Is there a bond in the 4fπ state of an electron and the charges 1 and 1/3?

An electron in ℝ³ has H = −½Δ − 1/r_A − 1/(3r_B) in atomic units, with A and B fixed R apart. In ξ = (r_A+r_B)/R and η = (r_B−r_A)/R, the level that becomes 4f in the united atom, 4fπ, has axial angular momentum m = 1, no node in ξ and 2 nodes in η. With its energy E(R), does W = E + 1/(3R) have a well, or dip under its limit at infinite R?

Bounds are rounded outwards (lower ones down, upper ones up), with the well's depth rounded down and distances after "good to" up. The percentage comes from the printed numbers.

2pπ, 3dπ and 4fπ never cross, so at large R they end at −1/8 (n = 2 on A), −1/18 (n = 3 on A) and −1/32 (n = 4 on A), 4fπ with parabolic numbers n₁ = 0, n₂ = 2. There W ≈ −1/32 − 4/R² − 24/R³ (uncertified), which attracts at long range through the n = 4 state's dipole in the field of charge 1/3.

With E = −2p²/R², 2r_Ar_B(H−E) is the sum of X = −∂(ξ²−1)∂ + 1/(ξ²−1) + p²(ξ²−1) − (4/3)Rξ on ξ > 1 and Y = −∂(1−η²)∂ + 1/(1−η²) + p²(1−η²) − (2/3)Rη on |η| < 1. X's lowest eigenvalue α and Y's third β grow with p and cancel at the level, so 4fπ lies above a trial energy exactly when α + β > 0 there. On Laguerre and Legendre series, X and Y are diagonal plus a sum of squares. Dropping the squares beyond a cut gives exact floors under α and β, and zeroing the coefficients beyond it gives ceilings.
An uncertified scan of the curve suggests three distances, and their energies the trial value W = −0.0402, where p² = (1/6)R + 0.0201R²:
R = 15, p² ≈ 7.0225: α ≥ −16.0 and β ≥ 16.7, so α + β ≥ 0.7.
R = 20, p² ≈ 11.373: α ≤ −20.03 and β ≤ 19.95, so α + β ≤ −0.08.
R = 25, p² ≈ 16.729: α ≥ −24.0 and β ≥ 24.1, so α + β ≥ 0.1.
So W is under −0.0402 at 20 but above it at 15 and 25, and has a minimum between. Shorter cuts at N Laguerre and L Legendre terms show how many that takes:
N | L | W(15) ≥ | W(20) ≤ | W(25) ≥ | well? | time
2 | 4 | −0.04527 | −0.03722 | −0.07498 | undecided | 5 ms
2 | 6 | −0.03848 | −0.04021 | −0.04279 | undecided | 5 ms
2 | 8 | −0.03794 | −0.04035 | −0.04024 | yes | 5 ms
3 | 8 | −0.03731 | −0.04044 | −0.03995 | yes | 5 ms
3 | 10 | −0.03731 | −0.04044 | −0.03987 | yes | 6 ms

Closer triples narrow it. W(21) is at least 7.6×10⁻⁵ under W(20) and 4.0×10⁻⁵ under W(22). W(21.2) is at least 4.6×10⁻⁷ under W(21) and 4.0×10⁻⁶ under W(21.4). W(21.12) is at least 2.2×10⁻⁸ under W(21.1) and 2.3×10⁻⁸ under W(21.14). So a minimum lies within 0.02 of 21.12, where W ≤ −0.04052.

Here are more enclosures along 4fπ. The kinetic energy T, and W's slope, which the virial theorem gives as −(W+T)/R from unrounded values, are uncertified.
R | E | W + 1/32 | T | slope
13 | [−0.05971, −0.05970] | [−0.00282, −0.00280] | 0.0602 | −0.0020
17 | [−0.05886, −0.05885] | [−0.00801, −0.00799] | 0.0512 | −0.00071
21 | [−0.05640, −0.05639] | [−0.00928, −0.00926] | 0.0408 | −1×10⁻⁵
26 | [−0.05238, −0.05237] | [−0.00831, −0.00829] | 0.0309 | 0.00033
34 | [−0.04636, −0.04635] | [−0.00531, −0.00529] | 0.0244 | 0.00036
53 | [−0.03922, −0.03921] | [−0.00169, −0.00167] | 0.0290 | 7.4×10⁻⁵
80 | [−0.03610, −0.03609] | [−0.00069, −0.00067] | 0.0305 | 1.8×10⁻⁵

To cover the gaps between these points, note that the product RE falls as R grows, with slope −T. So a floor under E at R keeps W ≥ −0.048 inwards as far as (RE + 1/3)/(−0.048):
E(80) ≥ −0.0361 gives RW ≥ −2.888 + 1/3, good to 54.
E(54) ≥ −0.0391 gives RW ≥ −2.1114 + 1/3, good to 38.
E(38) ≥ −0.0441 gives RW ≥ −1.6758 + 1/3, good to 28.
E(28) ≥ −0.0508 gives RW ≥ −1.4224 + 1/3, good to 22.7.
E(22.7) ≥ −0.0551 gives RW ≥ −1.25077 + 1/3, good to 19.2.
E(19.2) ≥ −0.0577 gives RW ≥ −1.10784 + 1/3, good to 16.2.
E(16.2) ≥ −0.0592 gives RW ≥ −0.95904 + 1/3, good to 13.1.
E(13.1) ≥ −0.0598 gives RW ≥ −0.78338 + 1/3, good to 9.4.
E(9.4) ≥ −0.0588 gives RW ≥ −0.55272 + 1/3, good to 4.6.
E(4.6) ≥ −0.0565 gives RW ≥ −0.2599 + 1/3, good to 0.
That is 10 steps. W ≥ −0.042 takes 23 steps (0.1 s). W ≥ −0.0408 takes 52 steps (0.3 s).

So the least W for R ≤ 80 is in [−0.0408, −0.04052], a gap of 3.0% of the depth 0.00927 that comes next. 4fπ is bound by at least 0.00927 hartree (0.25 eV) against −1/32. Multiplying both charges by t, at R/t, multiplies E by t² and the repulsion by t³, so it stays bound for t < 1 + 0.00927×21.12/(1/3), which is at least 1.58.